The saturation field of the spin-1 Heisenberg J₁–J₃ chain

Each site n ∈ ℤ has a spin Sₙ of length 1 (ħ = 1), and

H = H₀ − h Sᶻ_total, with H₀ = Σₙ [−Sₙ·Sₙ₊₁ + Sₙ·Sₙ₊₃].

Bracket h_sat, the least h at which the polarized state is a ground state.

Bounds are rounded outwards (lower ones down, upper ones up), but values after ≈ are rounded to the nearest.

The polarized state has ⟨H₀⟩ = −1 + 1 = 0 per site. A magnon (one spin lowered by a step) of momentum k costs h + T(k), with T(k) = −2 cos k + 2 cos 3k.

With u = cos k, h + T = h + 8u³ − 8u. This is h at k = 0 and h at k = π. Over all k, the largest root in h occurs at k ≈ 0.304π. Below it a magnon lowers the energy, so h_sat ≥ h₁ = 16√3/9 ≈ 3.07920.

For each spin let ν = s − Sᶻ and β = S⁺/√(2s). Then, summing the quadratic form over sites, H = const + β†(h + T)β + V, with

V = Σₙ [−νₙνₙ₊₁ + νₙνₙ₊₃ + h νₙ(νₙ − 1)/2].

Magnons attract through νₙνₙ₊₁, so h₁ might not suffice.

From above, H is the sum of the translates of

K = −(1/3) (S₁·S₂ + S₂·S₃ + S₃·S₄) + S₁·S₄ − h[(1/4) (Sᶻ₁ + Sᶻ₂ + Sᶻ₃ + Sᶻ₄)],

whose polarized state lies below all its states with 1, 2, 3 and 4 magnons beyond h ≈ 6.831, 4.859, 3.239 and 2.429 respectively (no larger number needs more than the highest of these), so h_sat ≤ 6.831. Adding to K the best terms that cancel between translates gives 3.07921.

So 3.07920 ≤ h_sat ≤ 3.07921, which is within 0.00001 of h₁. The upper bound comes from K with the best terms added, by a separate certificate that is not printed.

With coupling g on Sₙ·Sₙ₊₃, the cluster S₁…S₅ confirms each h₁ as h_sat to 0.00001:

g | h₁ | reached at
0.25 | (−27 + 7√21)/18 ≈ 0.2821 | k ≈ 0.223π
0.5 | (−9 + 5√15)/9 ≈ 1.1517 | k ≈ 0.277π
1.5 | (9 + 11√11)/9 ≈ 5.0537 | k ≈ 0.314π
2 | (18 + 7√42)/9 ≈ 7.0406 | k ≈ 0.318π
3 | (36 + 20√10)/9 ≈ 11.0273 | k ≈ 0.323π